Four spins coupled to two boson modes

X and Z are Pauli matrices, a string is a product of them, and a₁ and a₂ annihilate bosons. Enclose the lowest eigenvalue E₀ of
  (a) H = −Z₂Z₄ − 2Z₃Z₄ − 4X₁ − X₂ − 3X₃ − 2X₄ + 4a₁†a₁ + (a₁ + a₁†)(Z₁ + Z₂) + 4a₂†a₂ + (a₂ + a₂†)(Z₁ + Z₃)
  (b) H = −Z₂Z₄ + Z₃Z₄ − 2X₁ − 2X₂ − X₃ − 2X₄ + a₁†a₁ + (a₁ + a₁†)(Z₁ + Z₂) + a₂†a₂ + (a₂ + a₂†)(2Z₁ + 2Z₃)
  (c) H = Z₂Z₄ + Z₃Z₄ − 2X₁ − 3X₂ − 3X₃ − 4X₄ + a₁†a₁ + (a₁ + a₁†)(2Z₁ + Z₂) + a₂†a₂ + (a₂ + a₂†)(−Z₁ + Z₃)
  (d) H = Z₂Z₄ − Z₃Z₄ − 3X₁ − 4X₂ − X₃ − X₄ + a₁†a₁ + (a₁ + a₁†)(Z₁ + 2Z₂) + a₂†a₂ + (a₂ + a₂†)(Z₁ − Z₃)

Bounds are rounded outwards (lower ones down, upper ones up). Percentages come from the rounded numbers as printed.

(a) A mode of frequency ω that couples to a spin operator Q has ωa†a + (a + a†)Q = ω(a + Q/ω)†(a + Q/ω) − Q²/ω. The first term is nonnegative, and is dropped. Here Q²/ω is
  (Z₁ + Z₂)²/4 = 1/2 + (1/2)Z₁Z₂, for a₁
  (Z₁ + Z₃)²/4 = 1/2 + (1/2)Z₁Z₃, for a₂
so H ≥ −1 + K, with K = −Z₂Z₄ − 2Z₃Z₄ − 4X₁ − X₂ − 3X₃ − 2X₄ − (1/2)Z₁Z₂ − (1/2)Z₁Z₃. On any set of mutually anticommuting strings P, Σ⟨P⟩² ≤ 1, because the operator Σ⟨P⟩P has the mean Σ⟨P⟩² and squares to that same number. These inequalities can be added with weights. The weighted sets
  2 × {X₁, Z₁Z₂}
  2 × {X₁, Z₁Z₃}
  1 × {Z₂Z₄, X₂}
  1 × {Z₂Z₄, X₄}
  3 × {Z₃Z₄, X₃}
  1 × {Z₃Z₄, X₄}
add up to 2⟨Z₂Z₄⟩² + 4⟨Z₃Z₄⟩² + 4⟨X₁⟩² + ⟨X₂⟩² + 3⟨X₃⟩² + 2⟨X₄⟩² + 2⟨Z₁Z₂⟩² + 2⟨Z₁Z₃⟩² ≤ 10. By Cauchy–Schwarz, with each squared coupling divided by its coefficient in that sum,
  ⟨K⟩² ≤ 10·(1/2 + 4/4 + 16/4 + 1 + 9/3 + 4/2 + (1/4)/2 + (1/4)/2) = 235/2,
so E₀ ≥ −1 − √470/2 ≥ −11.8398.

For an upper bound, give the spins (⟨Z⟩, ⟨X⟩) = (−0.28, 0.96), (−0.8, 0.6), (−0.6, 0.8), (−0.6, 0.8), so that ⟨Q⟩ is −1.08 for a₁ and −0.88 for a₂. A coherent state with a = −⟨Q⟩/ω adds −⟨Q⟩²/ω, and ⟨H⟩ = −(−0.8)·(−0.6) − 2·(−0.6)·(−0.6) − 4·0.96 − 0.6 − 3·0.8 − 2·0.8 − 0.25·1.1664 − 0.25·0.7744 = −10.1252.

Hence −11.8398 ≤ E₀ ≤ −10.1252, a gap of 17% of the trial energy's depth below the mean over all spin states with no bosons (at 0).

(b) Here Q²/ω is
  (Z₁ + Z₂)²/1 = 2 + 2Z₁Z₂, for a₁
  (2Z₁ + 2Z₃)²/1 = 8 + 8Z₁Z₃, for a₂
so H ≥ −10 + K, with K = −Z₂Z₄ + Z₃Z₄ − 2X₁ − 2X₂ − X₃ − 2X₄ − 2Z₁Z₂ − 8Z₁Z₃. The weighted sets
  2 × {X₂, Z₁Z₂}
  4 × {X₁, Z₁Z₃}
  2 × {X₃, Z₁Z₃}
  1 × {Z₂Z₄, X₄}
  1 × {Z₃Z₄, X₄}
add up to ⟨Z₂Z₄⟩² + ⟨Z₃Z₄⟩² + 4⟨X₁⟩² + 2⟨X₂⟩² + 2⟨X₃⟩² + 2⟨X₄⟩² + 2⟨Z₁Z₂⟩² + 6⟨Z₁Z₃⟩² ≤ 10. By Cauchy–Schwarz,
  ⟨K⟩² ≤ 10·(1 + 1 + 4/4 + 4/2 + 1/2 + 4/2 + 4/2 + 64/6) = 605/3,
so E₀ ≥ −10 − 11√15/3 ≥ −24.2010.

For an upper bound, give the spins (⟨Z⟩, ⟨X⟩) = (−1, 0), (−0.8, 0.6), (−1, 0), (0, 1), so that ⟨Q⟩ is −1.8 for a₁ and −4 for a₂. Then ⟨H⟩ = −2·0.6 − 2 − 3.24 − 16 = −22.44.

Hence −24.2010 ≤ E₀ ≤ −22.44, a gap of 7.8% of the trial energy's depth below the mean over all spin states with no bosons (at 0).

(c) Here Q²/ω is
  (2Z₁ + Z₂)²/1 = 5 + 4Z₁Z₂, for a₁
  (−Z₁ + Z₃)²/1 = 2 − 2Z₁Z₃, for a₂
so H ≥ −7 + K, with K = Z₂Z₄ + Z₃Z₄ − 2X₁ − 3X₂ − 3X₃ − 4X₄ − 4Z₁Z₂ + 2Z₁Z₃. The weighted sets
  2 × {X₁, Z₁Z₂}
  3 × {X₂, Z₁Z₂}
  3 × {X₃, Z₁Z₃}
  2 × {Z₂Z₄, X₄}
  2 × {Z₃Z₄, X₄}
add up to 2⟨Z₂Z₄⟩² + 2⟨Z₃Z₄⟩² + 2⟨X₁⟩² + 3⟨X₂⟩² + 3⟨X₃⟩² + 4⟨X₄⟩² + 5⟨Z₁Z₂⟩² + 3⟨Z₁Z₃⟩² ≤ 12. By Cauchy–Schwarz,
  ⟨K⟩² ≤ 12·(1/2 + 1/2 + 4/2 + 9/3 + 9/3 + 16/4 + 16/5 + 4/3) = 1052/5,
so E₀ ≥ −21.5052.

For an upper bound, give the spins (⟨Z⟩, ⟨X⟩) = (1, 0), (0.8, 0.6), (−0.8, 0.6), (0, 1), so that ⟨Q⟩ is 2.8 for a₁ and −1.8 for a₂. Then ⟨H⟩ = −3·0.6 − 3·0.6 − 4 − 7.84 − 3.24 = −18.68.

Hence −21.5052 ≤ E₀ ≤ −18.68, a gap of 15% of the trial energy's depth below the mean over all spin states with no bosons (at 0).

(d) Here Q²/ω is
  (Z₁ + 2Z₂)²/1 = 5 + 4Z₁Z₂, for a₁
  (Z₁ − Z₃)²/1 = 2 − 2Z₁Z₃, for a₂
so H ≥ −7 + K, with K = Z₂Z₄ − Z₃Z₄ − 3X₁ − 4X₂ − X₃ − X₄ − 4Z₁Z₂ + 2Z₁Z₃. The weighted sets
  1 × {X₁, Z₁Z₂}
  7 × {X₂, Z₁Z₂}
  4 × {X₁, Z₁Z₃}
  2 × {Z₂Z₄, X₄}
  2 × {Z₃Z₄, X₃}
add up to 2⟨Z₂Z₄⟩² + 2⟨Z₃Z₄⟩² + 5⟨X₁⟩² + 7⟨X₂⟩² + 2⟨X₃⟩² + 2⟨X₄⟩² + 8⟨Z₁Z₂⟩² + 4⟨Z₁Z₃⟩² ≤ 16. By Cauchy–Schwarz,
  ⟨K⟩² ≤ 16·(1/2 + 1/2 + 9/5 + 16/7 + 1/2 + 1/2 + 16/8 + 4/4) = 5088/35,
so E₀ ≥ −19.0571.

For an upper bound, give the spins (⟨Z⟩, ⟨X⟩) = (−0.96, 0.28), (−0.96, 0.28), (0.96, 0.28), (0.8, 0.6), so that ⟨Q⟩ is −2.88 for a₁ and −1.92 for a₂. Then ⟨H⟩ = (−0.96)·0.8 − 0.96·0.8 − 3·0.28 − 4·0.28 − 0.28 − 0.6 − 8.2944 − 3.6864 = −16.3568.

Hence −19.0571 ≤ E₀ ≤ −16.3568, a gap of 17% of the trial energy's depth below the mean over all spin states with no bosons (at 0).